A Delsarte–Yudin test of an eigenspace embedding of the Grassmann graph of 2-dimensional subspaces of GF(2)⁴ as a ground state of 1/r² on S¹⁹

N = 35 classical particles lie on the unit sphere in ℝ²⁰, and r is the chord between two. The energy E sums 1/r² over all 595 pairs, and E₀ is its minimum. The candidate is the vertices of the Grassmann graph of 2-dimensional subspaces of GF(2)⁴, which is distance-regular with intersection array {18, 8; 1, 9}, projected on the eigenspace −3 of its adjacency matrix and normalized.

Bounds are rounded outwards (lower ones down, upper ones up). Unlike other decimals, differences from a bound (also as percentages) use its printed value.

A vertex has 18, 16 others at graph distances 1, 2. The eigenvalue equation for the inner products t_i at distance i reads 18t₁ = −3, 1 + 9t₁ + 8t₂ = −3t₁, so they are −1/6, 1/8. Their squares sum to 7/4 over all vertices, which confirms the dimension 35/(7/4) = 20.

With t = x·y = 1 − r²/2, a pair has f(t) = 1/(2 − 2t). The zonal polynomials of S¹⁹ are P₁ = t, P₂ = (20t² − 1)/19, P₃ = (22t³ − 3t)/19, … Decimals are calculated from unrounded values, and then rounded.
t | partners n | f | P₂ | P₃
−1/6 | 18 | 3/7 | −4/171 | 43/2052
1/8 | 16 | 4/7 | −11/304 | −85/4864
So E/N = ½ Σ n f = 59/7. The candidate's structure factors S_k = 1 + Σ n P_k are S₁ = 0, S₂ = 0, S₃ = 1001/912, so it's a 2-design. Any configuration's S_k are sums of squares, and for h = Σ c_k P_k,
2E/N = 35c₀ − h(1) + Σ n (f − h) + Σ_(k≥1) c_k S_k.
A bound needs h ≤ f and c₁, c₂, … ≥ 0.

Interpolating f at its own −1/6, −1/6, 1/8, 1/8 gives Newton coefficients 3/7, 18/49, 144/343, 1152/2401, and h = 6312/12005 + (14950/26411) P₁ + (5928/12005) P₂ + (10944/26411) P₃. It proves E₀/N ≥ 8.2011, and misses the candidate by (c₃S₃)/2 ≈ 0.227.

In an ideal 2-design, the 34 partners would have Σt = −1, Σt² = 3/4. Radau quadrature puts them at −1 and the root of 132t + 1, that is at −1, −0.0076, with weights 0.75, 33.25. Let h touch f nearby. The divided differences of f at −1, 0, 0 are
order 0: 1/4, 1/2, 1/2
order 1: 1/4, 1/2
order 2: 1/4
Newton's products expand as
t + 1 = 1 + P₁
(t + 1)t = 1/20 + P₁ + (19/20) P₂
So h = 41/80 + (1/2) P₁ + (19/80) P₂. The slack f − h = (1/4)(t + 1)t²/(1 − t) is nonnegative on [−1, 1). Hence E₀/N ≥ (35c₀ − h(1))/2 = (35 × 41/80 − 5/4)/2, and
8.3437 ≤ E₀/N ≤ 8.4286.

These bounds differ by 0.0849, which is 15% of the 0.571 saved over random positions. Of the slack, 52.6% comes from t = −1/6 and 47.4% from t = 1/8. The candidate is not a ground state: numerical descent reaches a verified E/N ≤ 8.3572, which is below the candidate's E/N by 0.0714, or 84% of the gap. So 8.3437 ≤ E₀/N ≤ 8.3572.

Lower degrees give 8.25 (degree 1, contacts at −0.029).